NO¹⁴⁺ at a bond length of 0.4, 5fπ state: a lower bound for an excited state, by cutting at its nodes

An electron moves around two fixed nuclei on the z axis: A, of charge 8, at z = −0.2, and B, of charge 7, at z = 0.2. Its distances are a from A and b from B. In atomic units, without the constant Coulomb energy between A and B,
  H = −∇²/2 + V, with V = −8/a − 7/b.
Use the prolate spheroidal coordinates λ = 5(a + b)/2 and μ = 5(a − b)/2, and let p = λ² − μ², so that λ ≥ 1, −1 ≤ μ ≤ 1 and V = 5μ/p − 75λ/p. The eigenfunctions with angular momentum 1 about the axis can be taken to be (x + iy) times a function of λ times a function of μ. E is the energy of the one with one node in λ and two nodes in μ, named here by its united-atom limit. Numerically, E ≈ −4.57655 (computed). The task is to prove E ≥ −4.58 without a basis set.

With the factor x + iy taken out, 0.08p(H + 4.58) acts as the sum of
  L = −(λ² − 1)∂²/∂λ² − 4λ∂/∂λ + 0.3664λ² − 6λ and
  M = −(1 − μ²)∂²/∂μ² + 4μ∂/∂μ + 0.4μ − 0.3664μ².
Let F be L's eigenvalue with one node, and G be M's with two nodes. If −4.58 is replaced by a higher energy, F + G falls, because p > 0, and it vanishes at E. So the claim is that F + G ≥ 0. Numerically F ≈ −9.8178 and G ≈ 9.8305, so the two lower bounds can afford to lose 0.0127 between them.

To bound an eigenvalue with n nodes, cut the range at any n points. Vanishing there is n conditions, so by the min–max principle the eigenvalue is at least the lowest of the pieces' own lowest eigenvalues, for functions that vanish at the cuts. Nothing is lost if the cuts are at the true nodes. By Barta's inequality, a piece's lowest eigenvalue is at least the infimum of w = Lφ/φ, or Mφ/φ, for any smooth φ that is positive inside it. Take φ to be exp(−S) times a factor that vanishes at the cuts, with separate coefficients in S on each piece. Each round works on one variable, and first tries moving its cuts, if any are free to move. If there are none, or that wins back too little of the loss, it adds a term instead. The terms to try are drawn at random from a short list, with some constants sized from the computed mean of λ on its outermost piece. They are judged by the total over the pieces, since moving the cuts can share out a gain. Optimized values are only computed. The losses come from the printed numbers, as does the final percentage, which is rounded up.

A hydrogen-like 5f orbital with this energy has its radial node at r ≈ 1.32. At that distance from the axis in the midplane, λ = √(1 + 25r²), so first cut at λ = 6.7.
On 1 ≤ λ ≤ 6.7, with φ = (6.7 − λ) exp(−αλ),
  w = −α²(λ² − 1) + (4α − 6)λ + 0.3664λ² − 2α(λ² − 1)/(6.7 − λ) + 4λ/(6.7 − λ).
The best choice is α ≈ 0.128, for which inf w ≈ −11.85.
On λ ≥ 6.7, with φ = (λ − 6.7) exp(−αλ),
  w = −α²(λ² − 1) + (4α − 6)λ + 0.3664λ² + 2α(λ² − 1)/(λ − 6.7) − 4λ/(λ − 6.7).
The best choice is α ≈ 0.425, for which inf w ≈ −11.16.

First cut μ at the nodes of the united atom's spherical harmonic, μ = −0.45 and 0.45. With only μ in S, some piece has no bound (computed), so include μ² too.
On −1 ≤ μ ≤ −0.45, with φ = (−0.45 − μ) exp(−αμ − βμ²),
  w = 2β(1 − μ²) + (0.4 − 4α)μ − (8β + 0.3664)μ² − 2α(1 − μ²)/(−0.45 − μ) − 4μ/(−0.45 − μ) − 4βμ(1 − μ²)/(−0.45 − μ) − (1 − μ²)(α + 2βμ)².
The best choice is α ≈ 1.245 and β ≈ 0.2536, for which inf w ≈ 9.46.
On −0.45 ≤ μ ≤ 0.45, with φ = (0.45 + μ)(0.45 − μ) exp(−αμ − βμ²),
  w = 2β(1 − μ²) + (0.4 − 4α)μ − (8β + 0.3664)μ² − (10μ² − 2)/((0.45 + μ)(0.45 − μ)) − 4αμ(1 − μ²)/((0.45 + μ)(0.45 − μ)) − 8βμ²(1 − μ²)/((0.45 + μ)(0.45 − μ)) − (1 − μ²)(α + 2βμ)².
The best choice is α ≈ 0.012 and β ≈ −0.033, for which inf w ≈ 9.81.
On 0.45 ≤ μ ≤ 1, with φ = (μ − 0.45) exp(−αμ − βμ²),
  w = 2β(1 − μ²) + (0.4 − 4α)μ − (8β + 0.3664)μ² + 2α(1 − μ²)/(μ − 0.45) + 4μ/(μ − 0.45) + 4βμ(1 − μ²)/(μ − 0.45) − (1 − μ²)(α + 2βμ)².
The best choice is α ≈ −1.256 and β ≈ 0.2794, for which inf w ≈ 10.10.

Round 1. The bounds lose 2.0 on F and 0.37 on G, so work on F. An attempt to move the cut gains little. The piece whose bound is furthest below its own computed level is λ ≥ 6.7, where the best S is about 0.42λ, for which w is 20.3, −8.5, −10.9, 6.6 and 111.2 at λ = 7, 8.5, 11.7, 19.4 and 34.8. Try another term in S:
  term | inf w on each piece
  1/(1 + λ) | −10.29, −9.50
  1/λ | −11.05, −9.64
  1/(10 + λ) | −10.57, −9.40
Keep 1/(1 + λ), which has the highest total, so that S = αλ + β/(1 + λ).

Round 2. The bounds lose 0.47 on F and 0.37 on G, so work on F. The lowest piece is 1 ≤ λ ≤ 6.7. A piece's level rises as it shrinks, so adjust the cut numerically, towards equal bounds. Rounded, the new cut is at λ = 6.56, and inf w on the pieces is −10.055 and −10.076.

Round 3. The bounds lose 0.26 on F and 0.37 on G, so work on G. The lowest piece is −1 ≤ μ ≤ −0.45. A piece's level rises as it shrinks, so adjust the cuts numerically, towards equal bounds. Rounded, the new cuts are at μ = −0.4638 and 0.4373, and inf w on the pieces is 9.795, 9.797 and 9.795.

Round 4. The bounds lose 0.26 on F and 0.036 on G, so work on F. An attempt to move the cut gains little. The piece whose bound is furthest below its own computed level is λ ≥ 6.56, where the best S is about 0.5046λ + 11/(1 + λ), for which w is −8.96, −9.50, −10.08, −4.48 and 43.45 at λ = 6.8, 8.4, 11.5, 19.3 and 34.6. Try another term in S:
  term | inf w on each piece
  1/λ | −9.934, −9.746
  ln(10 + λ) | −9.880, −9.793
  λ³ | −9.925, −10.076
  1/(10 + λ) | −9.876, −9.708
On the unbounded piece, λ² or λ³ would send w to −∞, so neither is ever used there, and the last entry in such a row is just the old bound.
Keep 1/(10 + λ), which has the highest total, so that S = αλ + β/(1 + λ) + γ/(10 + λ).

Round 5. The bounds lose 0.058 on F and 0.036 on G, so work on F. The lowest piece is 1 ≤ λ ≤ 6.56. A piece's level rises as it shrinks, so adjust the cut numerically, towards equal bounds. Rounded, the new cut is at λ = 6.529, and inf w on the pieces is −9.8235 and −9.8236.

Round 6. The bounds lose 0.0058 on F and 0.036 on G, so work on G. An attempt to move the cuts gains little. The piece whose bound is furthest below its own computed level is 0.4373 ≤ μ ≤ 1, where the best S is about −1.1891μ + 0.263μ², for which w is 14.207, 9.974, 9.795, 9.830 and 9.824 at μ = 0.47, 0.59, 0.72, 0.84 and 0.95. Try another term in S:
  term | inf w on each piece
  μ⁶ | 9.833, 9.799, 9.834
  ln(2 + μ) | 9.835, 9.797, 9.843
  1/(2 + μ) | 9.834, 9.797, 9.844
  1/(2 − μ) | 9.841, 9.797, 9.835
  ln(1 + μ²) | 9.843, 9.799, 9.845
Keep ln(1 + μ²), which has the highest total, so that S = αμ + βμ² + γ ln(1 + μ²).

Round 7. The bounds lose 0.0058 on F and 0.032 on G, so work on G. The lowest piece is −0.4638 ≤ μ ≤ 0.4373. A piece's level rises as it shrinks, so adjust the cuts numerically, towards equal bounds. Rounded, the new cuts are at μ = −0.4633 and 0.43665, and inf w on the pieces is 9.8299, 9.8299 and 9.8300.

The bounds are now about −9.8236 and 9.8299, whose sum is safely positive. So it is enough to prove F ≥ −9.827 and G ≥ 9.827. On each piece, try subsets of the terms, and keep the fewest that leave room for rounding. Round their coefficients one at a time, optimizing the rest again. With these rounded coefficients, each piece's inequality is one for a polynomial on an interval, and is proved by Bernstein subdivision:
  1 ≤ λ ≤ 6.529: φ = (6.529 − λ) exp(−S) with S = 0.5674λ + 5.05/(1 + λ) + 45/(10 + λ) gives w ≥ −9.827
  λ ≥ 6.529: φ = (λ − 6.529) exp(−S) with S = 0.5696λ + 4.7/(1 + λ) + 47/(10 + λ) gives w ≥ −9.827
  −1 ≤ μ ≤ −0.4633: φ = (−0.4633 − μ) exp(−S) with S = 1.8537μ + 0.224μ² + 0.62 ln(1 + μ²) gives w ≥ 9.827
  −0.4633 ≤ μ ≤ 0.43665: φ = (0.4633 + μ)(0.43665 − μ) exp(−S) with S = 0.0499μ − 0.0204μ² gives w ≥ 9.827
  0.43665 ≤ μ ≤ 1: φ = (μ − 0.43665) exp(−S) with S = −1.696μ + 0.21μ² + 0.6 ln(1 + μ²) gives w ≥ 9.827
Hence F + G ≥ 0, and E ≥ −4.58, which is within 0.076% of the computed E.